Exactly solvable pieces for the spin-2 Heisenberg model on the frustrated bilayer triangular lattice, J = (1, 1, 1)

Spins 2 sit on the infinite frustrated bilayer triangular lattice. Its 2D cell has two sites (A1, A2), and A1(1,0) is A1 shifted by (1,0) cells. Each cell's 13 bonds form three symmetry classes:
class 1, J₁ = 1: A1–A1(1,0), A1–A1(0,1), A1–A1(1,−1), A2–A2(1,0), A2–A2(0,1), A2–A2(1,−1) (in a layer, making separate nets)
class 2, J₂ = 1: A1–A2 (rungs, making dimers)
class 3, J₃ = 1: A1–A2(1,0), A1–A2(−1,0), A1–A2(0,1), A1–A2(0,−1), A1–A2(1,−1), A1–A2(−1,1) (diagonals between the layers, making a connected net)
H = Σ J Sᵢ·Sⱼ counts each bond once, with ħ = 1. Bound the ground-state energy per site, e.

Decimal bounds are rounded outwards (lower ones down, upper ones up). Gaps and percentages come from the printed numbers.

Let cₖ be the mean of ⟨S·S⟩ over class k. The classes have 3, 1/2 and 3 bonds per site, so e = 3c₁ + (1/2)c₂ + 3c₃. An operator inequality on a small piece, averaged over its symmetry copies, constrains c₁, c₂ and c₃ in any state. Minimizing e under such constraints gives a lower bound. A piece's sites are numbered as listed, and a sum of spins shares its letter with its quantum number.

Single bonds allow −6 ≤ c₁, c₂, c₃ ≤ 4, so e ≥ −39, with the optimum c = (−6, −6, −6).

Stars.
(a) On the 13-arm star {A1, A2, A1(1,0), A1(−1,0), A1(0,1), A1(0,−1), A2(1,0), A2(−1,0), A2(0,1), A2(0,−1), A1(1,−1), A1(−1,1), A2(1,−1), A2(−1,1)}, K = S₂+…+S₁₄ and T = S₁+K give S₁·K = (1/2)T(T+1) − (1/2)K(K+1) − 3, with minimum −54 at (K, T) = (26, 24) (next −52 at (25, 23), then −50 at (24, 22)). Its six class-1, one class-2 and six class-3 bonds give 6c₁ + c₂ + 6c₃ ≥ −54, which the last optimum's −78 violates.
By (a), e = (1/2)(6c₁ + c₂ + 6c₃) ≥ −27, now at c = (−4, −4, −13/3).

Simplices.
(b) On the 6-site simplex {A1, A2, A1(1,0), A1(0,1), A2(1,0), A2(0,1)}, T = S₁+…+S₆ gives (the sum of all pairs' products among S₁, S₂, S₃, S₄, S₅, S₆) = (1/2)T(T+1) − 18, with minimum −18 at T = 0 (next −17 at 1, then −15 at 2). Its six class-1, three class-2 and six class-3 bonds give 6c₁ + 3c₂ + 6c₃ ≥ −18, which the last optimum's −62 violates.
By c₂ ≤ 4 and (b), e = (−c₂) + (1/2)(6c₁ + 3c₂ + 6c₃) ≥ −4 − 9 = −13, now at c = (−1, 4, −4).

Complete multipartite pieces.
(c) On the square {A1, A1(1,0), A1(0,1), A1(1,−1)} (opposite corners first), K = S₁+S₂, L = S₃+S₄ and T = K+L give K·L = (1/2)T(T+1) − (1/2)L(L+1) − (1/2)K(K+1), with minimum −20 at (K, L, T) = (4, 4, 0) (next −19 at (4, 4, 1)). Its four bonds of class 1 give 4c₁ ≥ −20, which the last optimum's −4 satisfies.
They gain nothing, as c = (−1, 4, −4) still satisfies all 29 inequalities kept for these pieces. The others aren't listed here.

Pieces with weighted inner bonds.
(d) On the 8-site piece {A1(0,1), A2(0,1), A1(1,−1), A2(1,−1), A1, A2, A1(1,0), A2(1,0)}, K = S₁+S₂+S₃+S₄, L = S₅+S₆+S₇+S₈ and T = K+L give 5K·L + 9(S₅·S₆ + S₅·S₇ + S₅·S₈ + S₆·S₇ + S₆·S₈ + S₇·S₈) = (5/2)T(T+1) + 2L(L+1) − (5/2)K(K+1) − 108, with minimum −198 at (K, L, T) = (8, 4, 4) and (8, 5, 3) (next −189 at (8, 3, 5) and (8, 6, 2)). Its ten class-1, two class-2 and ten class-3 bonds, counted with their weights, give 58c₁ + 18c₂ + 58c₃ ≥ −198, which the last optimum's −218 violates.
By c₂ ≤ 4 and (d), e = (25/58)(−c₂) + (3/58)(58c₁ + 18c₂ + 58c₃) ≥ −50/29 − 297/29 = −347/29, now at c = (−115/58, 4, −155/58).

Trial states give upper bounds.
Point the spins in a plane, with A1 at 0°, A2 at 0°, and turn them by 120° and 240° per cell along the two axes. Then c₁ = 4cos 120°, c₂ = 4cos 0° and c₃ = 4cos 120°, so e ≤ −10.
Put the whole cell up, reversing with each step along the second axis. Then 4 of 6, 0 of 1 and 4 of 6 bonds are antiparallel, so c = (−4/3, 4, −4/3) and e ≤ −6.
On each antiparallel bond, with i up and j down, now apply exp(−2iθ SˣᵢSʸⱼ), and write s = sin θ, u = cos θ. These gates commute, and a partner of spin S shortens a site's mean spin by u^(2S). Summing 2S over a site's partners gives m = 32. With g = uᵐ⁻¹, a gated bond's ⟨S·S⟩ is multiplied by gᵢgⱼ + s(gᵢ + gⱼ), and any other's by u^(2S) for each partner that its ends don't share:
  c₁ = (4/3)u³² − (8/3)u⁶² − (16/3)su³¹
  c₂ = 4
  c₃ = (4/3)u³² − (8/3)u⁶² − (16/3)su³¹
At s = 0.04, c ≈ (−1.44602, 4, −1.44602) and e ≤ −6.6761.

Each row keeps the pieces above it, except in the last column. Gaps run from the exact fractions above to the −10 of the coplanar state, relative to its magnitude.
pieces added | inequalities kept for these pieces (the strongest for each left side) | e ≥ | gap | e ≥ from these and single bonds
single bonds | 6 | −39.0000 | 290% | −39.0000
stars | 13 | −27.0000 | 170% | −27.0000
simplices | 6 | −13.0000 | 30% | −13.0000
complete multipartite pieces | 29 | −13.0000 | 30% | −22.0000
pieces with weighted inner bonds | 5391 | −11.9656 | 20% | −11.9656
The last column also rests on:
  4c₁ + 3c₂ + 6c₃ ≥ −26, from equal weights on the complete multipartite graph of 1 + 1 + 2 + 2 sites {A1(0,1), A2(0,1), A1, A1(1,0), A2, A2(1,0)}
  for complete multipartite pieces, e = (−c₂) + (1/4)(4c₁) + (1/2)(4c₁ + 3c₂ + 6c₃) ≥ −4 − 5 − 13 = −22
Of the inequalities kept in all rows together, 5434 aren't printed above, as no bound in the table needs them.

So −11.9656 ≤ e ≤ −10.0000. The coplanar state, with c = (−2, 4, −2), leaves slack 0 in c₂ ≤ 4 and 38 in (d). Multiplied by 25/58 and 3/58, that is 0% and 100% of the gap of 57/29. With e ≤ −10, single bonds and the lettered inequalities force −5.000 ≤ c₁ ≤ 2.500; c₂ ≥ 1.000; c₃ ≤ 1.500.

Varying J₃ alone also uses:
  24c₁ ≥ −60, from weights 3 (1–2, 1–3, 1–4, 1–5, 1–6, 1–7) and 2 (2–3, 4–5, 6–7) on the three-triangle windmill {A1, A1(1,0), A1(0,1), A1(−1,0), A1(−1,1), A1(0,−1), A1(1,−1)}
  6c₁ + 18c₃ ≥ −60, from weights 3 (1–2, 1–3, 1–4, 1–5, 1–6, 1–7) and 2 (2–3, 4–5, 6–7) on the three-triangle windmill {A1, A2(1,0), A2(0,1), A2(−1,0), A2(−1,1), A2(0,−1), A2(1,−1)}
  24c₁ + 3c₂ ≥ −72, from weights 3 (1–2, 1–3, 1–4, 1–5, 1–6, 1–7, 1–8) and 2 (3–4, 5–6, 7–8) on the 8-site piece {A1, A2, A1(1,0), A1(0,1), A1(−1,0), A1(−1,1), A1(0,−1), A1(1,−1)}
  50c₁ + 18c₂ + 50c₃ ≥ −162, from weights 9 (5–6, 5–7, 5–8, 6–7, 6–8, 7–8) and 4 (1–5, 1–6, 1–7, 1–8, 2–5, 2–6, 2–7, 2–8, 3–5, 3–6, 3–7, 3–8, 4–5, 4–6, 4–7, 4–8) on the 8-site piece {A1(0,1), A2(0,1), A1(1,−1), A2(1,−1), A1, A2, A1(1,0), A2(1,0)}
  88c₁ + 42c₂ + 88c₃ ≥ −252, from weights 12 (5–6, 5–7, 5–8, 6–7, 6–8, 7–8), 9 (1–2, 3–4) and 8 (1–5, 1–6, 1–7, 1–8, 2–5, 2–6, 2–7, 2–8, 3–5, 3–6, 3–7, 3–8, 4–5, 4–6, 4–7, 4–8) on the 8-site piece {A1(0,1), A2(0,1), A1(1,−1), A2(1,−1), A1, A2, A1(1,0), A2(1,0)}
The bound is then a broken line:
J₃ | optimal c | e ≥
0 to 11/93 | (−9/4, −6, 9/4) | −39/4 + (27/4)J₃
11/93 to 22/63 | (−5/2, −4, 17/11) | −19/2 + (51/11)J₃
22/63 to 25/54 | (−5/2, 138/43, −163/86) | −507/86 − (489/86)J₃
25/54 to 29/54 | (−5/2, 7/2, −2) | −23/4 − 6J₃
29/54 to 1 | (−5/2, 4, −125/58) | −11/2 − (375/58)J₃
1 to 52/27 | (−115/58, 4, −155/58) | −229/58 − (465/58)J₃
52/27 to 2 | (−7/4, 7/2, −11/4) | −7/2 − (33/4)J₃